LiH³⁺ at a bond length of 1: a short moment bootstrap, with its complete proof

An electron moves around two fixed nuclei on the z axis: A, of charge 3, at z = −0.5, and B, of charge 1, at z = 0.5. Its distances are a from A and b from B. E is the ground-state energy. In atomic units, without the constant Coulomb energy between A and B,
  H = −∇²/2 + V, with V = −3/a − 1/b.
A large variational calculation gives a computed E, which guides the searches but is not used in the proofs. The task is to bound E from both sides without a basis set, by a proof that can be checked by hand.

Use the prolate spheroidal coordinates λ = a + b and μ = a − b, and let p = λ² − μ², so that λ ≥ 1, −1 ≤ μ ≤ 1 and V = 4μ/p − 8λ/p. The lowest state is unique and has no nodes, so it is a function of λ and μ. With Δ = ∇²,
  |∇λ|² = 4(λ² − 1)/p, |∇μ|² = 4(1 − μ²)/p, ∇λ·∇μ = 0, Δλ = 8λ/p, Δμ = −8μ/p.

Let ψ be the lowest state, ⟨X⟩ the mean of X with weight |ψ|², and g = ∇ ln ψ. For any function f, ⟨f(H − E)⟩ = 0, which after integrating by parts reads
  ⟨f|g|²/2 + f(V − E) − Δf/4⟩ = 0.
For any vector field Y, integrating by parts gives
  ⟨Y·g + div Y/2⟩ = 0,
where div(h∇v) = ∇h·∇v + hΔv. Here Y and ∇f must stay bounded near the charges, have no jumps, and grow at most like a power, so that no boundary term is left. The bootstrap keeps a few of these identities, forgets that they come from a wave function, and allows any probability distribution of the configuration and of g that satisfies them. The bound is the lowest energy of any allowed distribution. An identity that this distribution already satisfies can't improve it alone. One that it violates may not either, if other distributions tie with it. To prove a bound, add the identities with multipliers, so that f and Y become sums. Completing the square in g gives
  ⟨f(V − E) − Δf/4 + div Y/2 − |Y|²/(2f)⟩ ≤ 0, provided that f ≥ 0.
So if the function in these brackets is nowhere negative with E₀ in place of E, then (E − E₀)⟨f⟩ ≥ 0, and E ≥ E₀. “Proved” means that this was verified rigorously for all configurations by Bernstein subdivision. Proved bounds are rounded outwards, the window comes from the printed bounds, and its percentage is rounded up. Limits are for ε → 0⁺, and a vanishing probability can still add to a mean that is large there. The distributions are rounded, so they meet even the kept identities only to within about 3% of their terms.

Each round scans a list of 18 simple identities for single additions, taking each f with its matching Y. It also looks for groups, by adding all the identities up to some degree and, if they gain, dropping the least useful in turn. It sets aside additions that gain too little, are numerically doubtful, or would bring more than 6 new identities or 11 in all. Of the rest it keeps the one with the largest estimate of ln(old gap/new gap)/(n + 1), even if another has a better bound. Here n is the number of identities added, and the gap is to the computed E. Any other additions shown are picked afterwards, and only if their bounds are worse and don't nearly tie. The tests on the distributions also come afterwards, and play no part in the choice.

Start with (1) and (2):
  (1) f = 1: ⟨|g|²⟩/2 + 4⟨μ/p⟩ − 8⟨λ/p⟩ − E = 0.
  (2) Y = ∇λ: ⟨∇λ·g⟩ + 4⟨λ/p⟩ = 0.
With f = 1 and Y = 3∇λ, E ≥ −18 is proved.
The allowed distribution with the lowest energy is about this one (computed), which no wave function has:
  probability 1 at λ = 1/ε + 1, μ = 0 (far away, in the midplane), with g = −3∇λ
  probability 6ε at λ = 1, μ = ε − 1 (at A), with g = −3∇λ

Round 1. Some of the candidate identities, tested on this distribution with E = −18:
  (3) Y = ∇μ: ⟨∇μ·g⟩ − 4⟨μ/p⟩ = 0.
    Here the left side is 0 + 12.0 ≈ 12.0.
  (4) Y = μ∇μ: ⟨μ∇μ·g⟩ + 2⟨1/p⟩ − 6⟨μ²/p⟩ = 0.
    Here the left side is 0 + 6.0 − 18.0 ≈ −12.0.
  (5) Y = λ∇μ: ⟨λ∇μ·g⟩ − 4⟨λμ/p⟩ = 0.
    Here the left side is 0 + 12.0 ≈ 12.0.
Adding identities to those kept so far would give (computed):
  (3): E ≥ −8.0
  (4): E ≥ −6.7
  (5): E ≥ −10.0
  (3) and (4): E ≥ −5.8
Keep (3) and (4). With f = 1 and Y = 1.62∇λ + (1.03 − 0.44μ)∇μ, E ≥ −5.79 is proved.
The allowed distribution with the lowest energy is about this one (computed), which no wave function has:
  probability 0.922 at λ = 1.36, μ = −0.74 (0.31 from A), with g = −1.62∇λ − 1.36∇μ
  probability 0.078 at λ = 1.36, μ = 1 (on the axis, 0.18 from B), with g = −1.62∇λ − 0.59∇μ

Round 2. Some of the candidate identities, tested on this distribution with E = −5.79:
  (6) Y = μ²∇μ: ⟨μ²∇μ·g⟩ + 4⟨μ/p⟩ − 8⟨μ³/p⟩ = 0.
    Here the left side is −0.95 − 1.73 + 1.56 ≈ −1.12.
  (5) as above.
    Here the left side is −2.37 + 2.35 ≈ −0.02.
  (7) Y = μ∇λ: ⟨μ∇λ·g⟩ + 4⟨λμ/p⟩ = 0.
    Here the left side is 2.38 − 2.35 ≈ 0.03.
  (8) f = λ: ⟨λ|g|²⟩/2 − 2⟨λ/p⟩ − 8⟨λ²/p⟩ + 4⟨λμ/p⟩ − E⟨λ⟩ = 0.
    Here the left side is 6.5 − 2.2 − 11.8 − 2.4 + 7.9 ≈ −2.0.
  (9) Y = λ∇λ: ⟨λ∇λ·g⟩ + 6⟨λ²/p⟩ − 2⟨1/p⟩ = 0.
    Here the left side is −5.99 + 8.88 − 1.60 ≈ 1.29.
Adding identities to those kept so far would give (computed):
  (6): E ≥ −5.604
  (5): no gain (meaning under about 1% of what is left to gain)
  (7): no gain
  (8) and (9): E ≥ −5.779
Keep (6). The optimum is near f = 1 and Y = 1.58∇λ + (1.18 − 0.441μ − 0.177μ²)∇μ.
The search goes on, and adds identities in one more round. A short proof is then sought for each round in turn, from the last back, and this is the latest round that gives one. The best bound proved along the way, by Bernstein subdivision, is E ≥ −5.5353, with f = 1 − 0.147μ + 0.008λ² − 0.1414μ² and Y = (1.5106 + 0.08λ − 0.23μ − 0.24μ²)∇λ + (1.1567 − 0.7113μ − 0.33μ²)∇μ.

No short proof is found for E₀ = −5.61, so settle for E₀ = −5.64. Try larger and larger scales for the multipliers, rounding them to whole numbers one at a time and optimizing the rest again. The shortest proof found has f = 50 and Y = 79∇λ + (59 − 22μ − 9μ²)∇μ. Then
  Δf = 0
  div Y = −8(11 − 79λ + 68μ − 33μ² − 18μ³)/p
  |Y|² = 24964(λ² − 1)/p + 4(1 − μ²)(59 − 22μ − 9μ²)²/p
  U = f(V − E₀) − Δf/4 + div Y/2 = −2(22 + 42λ + 36μ − 141p − 66μ² − 36μ³)/p
No term of f is negative, so it remains to show that 2fU ≥ |Y|². Multiply by D = λ² − μ², which is positive:
  2DU = −88 − 168λ − 144μ + 564λ² − 300μ² + 144μ³
  D|Y|² = −11040 − 10384μ + 24964λ² − 16236μ² + 11968μ³ + 2636μ⁴ − 1584μ⁵ − 324μ⁶
  N = D(2fU − |Y|²) = 6640 − 8400λ + 3184μ + 3236λ² + 1236μ² − 4768μ³ − 2636μ⁴ + 1584μ⁵ + 324μ⁶
N/(Df²) is lowest near λ = 1.4, μ = −1, so try simple squares, including some that are small there, along with factors that can't be negative in any configuration, and choose among them by linear programming:
  N = 350(4 − 3λ)² + 520(1 + 2μ)²(1 − μ²) + 44(1 + λ)(λ − 1) + 558(1 + μ)²(1 − μ²)² + 6(1 + 39μ²)(1 + μ)(1 − μ)³ + 42λ² + 8μ⁴
In the final forms, every term is a product of squares and of factors that are nonnegative in the allowed ranges, so N ≥ 0 everywhere, and E ≥ −5.64.

For an upper bound, try ψ = P exp(−S), with S = αλ and P a polynomial. With the parameters optimized (computed), a constant polynomial gives −4.319. Add up to three more terms, one at a time, for as long as each closes at least 5% of the gap to the computed E and leaves the working short.
For the first of them, 10 candidates are tried. The best, and a few of those that do clearly worse, would give:
  λμ: −5.021
  λ²μ²: −4.368
  μ: −5.149
Keep μ.
The other nine are tried for the next term, and are listed in the same way:
  λμ²: −5.442
  λ³: −5.150
  μ²: −5.477
Keep μ².
The other eight are tried for the next term, and are listed in the same way:
  μ³: −5.518
  λ²: −5.477
  λμ: −5.477
Keep μ³.

Take S = 19λ/12 and P = 8 − 10μ + 9μ² − 4μ³. By the variational principle E ≤ ⟨WP² + |∇P|²/2⟩/⟨P²⟩, where ⟨X⟩ is now the mean of X with weight exp(−2S). Here
  W = V + ΔS/2 − |∇S|²/2 = (361 − 120λ + 288μ − 361λ²)/(72p)
  P² = 64 − 160μ + 244μ² − 244μ³ + 161μ⁴ − 72μ⁵ + 16μ⁶
  |∇P|²/2 = 8(25 − 90μ + 116μ² − 18μ³ − 105μ⁴ + 108μ⁵ − 36μ⁶)/p
The volume element is proportional to λ² − μ², with μ from −1 to 1 and λ from 1 to ∞. Every integrand is then a polynomial times exp(−kλ), and the integrals Aₙ of λⁿ exp(−kλ) obey Aₙ = A₀ + nAₙ₋₁/k.
With the exact means, ⟨P²⟩ ≈ 156.47 and ⟨WP² + |∇P|²/2⟩ ≈ −863.38, which proves E ≤ −5.517.

Together, −5.64 ≤ E ≤ −5.517, a window of 0.123. The continuum starts at 0, so the state is bound, and the window is at most 2.3% of its binding energy.